A strict-correlation bound on the ground state of five electrons hopping on 12 sites of a face-centred cubic lattice

A finite lattice model has five spin-polarized electrons, at most one per site. With coordinates in units of 1/√2, the sites are A (1,2,0), B (0,3,0), C (2,3,0), D (1,1,1), E (2,2,1), F (2,1,2), G (1,2,2), H (2,3,2), J (1,1,3), K (1,0,4), L (0,1,4), M (1,2,4). The softened Coulomb pair energy 200/√(r² + 1) is rounded to w = 141, 115, 100, 89, 82, 76, 71, 67, 63, 60, 55, 53 at squared distances r² = 1, 2, 3, 4, 5, 6, 7, 8, 9, 10, 12, 13. A trap 7r² around G gives the rounded site energies v = A 14, B 21, C 21, D 7, E 7, F 7, G 0, H 7, J 7, K 28, L 21, M 14. With n_i counting the particles on site i, the Hamiltonian is Ĥ = T + Σ v_i n_i + W, where W is the total repulsion and T hops with amplitude −t = −20 along the bonds AB, AC, AD, AE, CE, DE, DF, DG, EF, EG, EH, FG, FJ, GH, GJ, JK, JL, JM, KL, LM. E₀ is its lowest eigenvalue.

Bounds are rounded outwards (lower ones down, upper ones up). Gaps come from the printed numbers.

The pair energies are
    B   C   D   E   F   G   H   J   K   L   M
A 141 141 141 141 100 115 100  82  60  63  67
B     115 100 100  76 100  89  71  53  60  63
C         100 141  89 100 115  71  53  55  63
D             141 141 141 100 115  82  82  82
E                 141 141 141 100  71  71  82
F                     141 115 141 100  89 100
G                         141 141  89 100 115
H                             100  71  76 100
J                                 141 141 141
K                                     141 115
L                                         141

Upper bounds. Without hopping, the best configuration (list of occupied sites) is BCDKM, with repulsion 115 + 100 + 53 + 63 + 100 + 53 + 63 + 82 + 82 + 115 = 826 and site energy 91, so E₀ ≤ 917. A trial vector from diagonalizing 792 states gives E₀ ≤ 809.56, with ⟨n⟩ = A 0.19, B 0.93, C 0.82, D 0.23, E 0.21, F 0.29, G 0.19, H 0.11, J 0.12, K 0.86, L 0.32, M 0.71 (rounding makes them total 4.98). Gaps are relative to the 107.44 that hopping gains.

Lower bounds. For any potential u, Ĥ = (T + Σ (v_i + u_i) n_i) + (W − Σ u_i n_i). The first part describes free fermions, and is at least the sum of its lowest filled levels, which are rounded down here. The second is classical, and is at least its minimum over the 792 configurations.
1. Take u = 0. The filled levels sum to −73.98 − 37.61 − 14.50 − 1.09 + 14.86 = −112.32. The classical minimum is 826, at BCDKM. So E₀ ≥ 713.68 (gap 89%).
2. Take u = −v, which leaves bare hopping. The filled levels sum to −80.78 − 52.25 − 28.38 − 9.50 − 2.54 = −173.45. The classical minimum is 826 + 91 = 917, at BCDKM. So E₀ ≥ 743.55 (gap 61%).
3. Take the mean field of the trial occupations, Σ_{j≠i} w_ij ⟨n_j⟩, rounded and shifted: u = (166, 0, 26, 145, 171, 133, 188, 143, 198, 1, 104, 48). The filled levels sum to 18.00 + 20.43 + 39.66 + 54.49 + 91.77 = 224.35. The classical minimum is 1015 − 782 = 233, at AEHJL. So E₀ ≥ 457.35 (gap 328%).
4. Maximize over u, which is Kohn–Sham theory with the strictly correlated functional, and round: u = (52, 0, 13, 45.5, 73.5, 46.5, 85.5, 33, 73, 1.5, 24.5, 25.5). The filled levels sum to −17.48 − 2.97 + 13.90 + 27.88 + 34.51 = 55.84. The classical minimum is 893 − 152.5 = 740.5, at ABEKM (tied with ABHJL, ACGKL, ACGKM, BCDKM, BCFKM, BCGKM and BEHKL). So E₀ ≥ 796.34 (gap 12%).

Before u is rounded, mixtures of the free ground states and of the classical minima share one density, A 0.24, B 0.91, C 0.77, D 0.23, E 0.21, F 0.27, G 0.19, H 0.18, J 0.18, K 0.82, L 0.34, M 0.66 (uncertified). The determinant of the filled levels is itself a trial state, with energy at most 813.2. The gap of 13.22 has two sources: the trial vector lies 2.34 above step 4's sum of levels and 10.88 above its classical minimum. Eight of the vector's likeliest configurations are
configuration | repulsion W | Σu | W − Σu above its minimum | probability
BCFKM | 827 | 86.5 | 0 | 0.123
BCDKM | 826 | 85.5 | 0 | 0.108
BCGKM | 866 | 125.5 | 0 | 0.080
BCEKM | 856 | 113.5 | 2 | 0.071
BCFKL | 831 | 85.5 | 5 | 0.045
BCHKM | 837 | 73 | 23.5 | 0.037
BCDKL | 841 | 84.5 | 16 | 0.034
BCGKL | 866 | 124.5 | 1 | 0.033

Changing the hopping, with u optimized anew and each gap relative to that hopping's gain:
t | E₀ ≥, with u = 0 | E₀ ≥, best u | E₀ ≤ | gap
3 | 843.9 | 909.70 | 911.37 | 30%
8 | 811.0 | 882.54 | 889.11 | 24%
20 | 713.6 | 796.34 | 809.56 | 12%
30 | 627.9 | 718.23 | 734.31 | 8.8%
80 | 195.5 | 307.81 | 331.86 | 4.1%
300 | −1711.8 | −1567.46 | −1541.55 | 1.1%